A wire with two sharp bends

A hard-walled strip of width 1 has mitred corners. Its centre line comes from infinity, turns 90° left at A, runs 1.5, turns 75° left at B, and goes on for ever. Bound the eigenvalues λₙ of −∇² below the continuum's edge π².

Bounds are rounded outwards (lower ones down, upper ones up). Gaps and binding energies come from the printed numbers.

Let the two leads start 1/4 beyond the first and last inner corners. Cut each lead off. A hard wall at the cut raises the levels. A Robin wall with the coefficient κ = √(t − ε), where t is that lead's threshold, can only lower any level that lies below the energy ε. With ε at the edge, finite elements (Lehmann–Goerisch from below, Ritz from above) bracket the count:

lead kept, in widths | Robin levels ≥ | hard levels ≤ | count | time
0 | 8.437, 10.10 | 10.18 | 0 to 1 | 0.2 s
1/2 | 8.753, 10.01 | 9.281, 11.56 | 1 | 0.3 s
3/2 | 8.917, 9.945 | 8.991, 10.49 | 1 | 0.4 s

Putting ε at the level gives the lower bound below, and trial tails that decay at the rate κ give the upper one. Binding is the edge minus the upper bound.

n | κ | lower | upper | binding/edge | gap/binding
1 | 0.9571 | 8.9517 | 8.9529 | 9.29% | 0.13%

So exactly one level lies below the edge. By the same method, a lone bend has its lowest level in [9.5159, 9.5166] at 75° and [9.1690, 9.1702] at 90°. So by the upper bounds λ₁ binds 1.31 times as strongly as the sharpest bend alone. The table gives the trial probabilities (uncertified).

n | AB | both ends
1 | 48.7% | 51.3%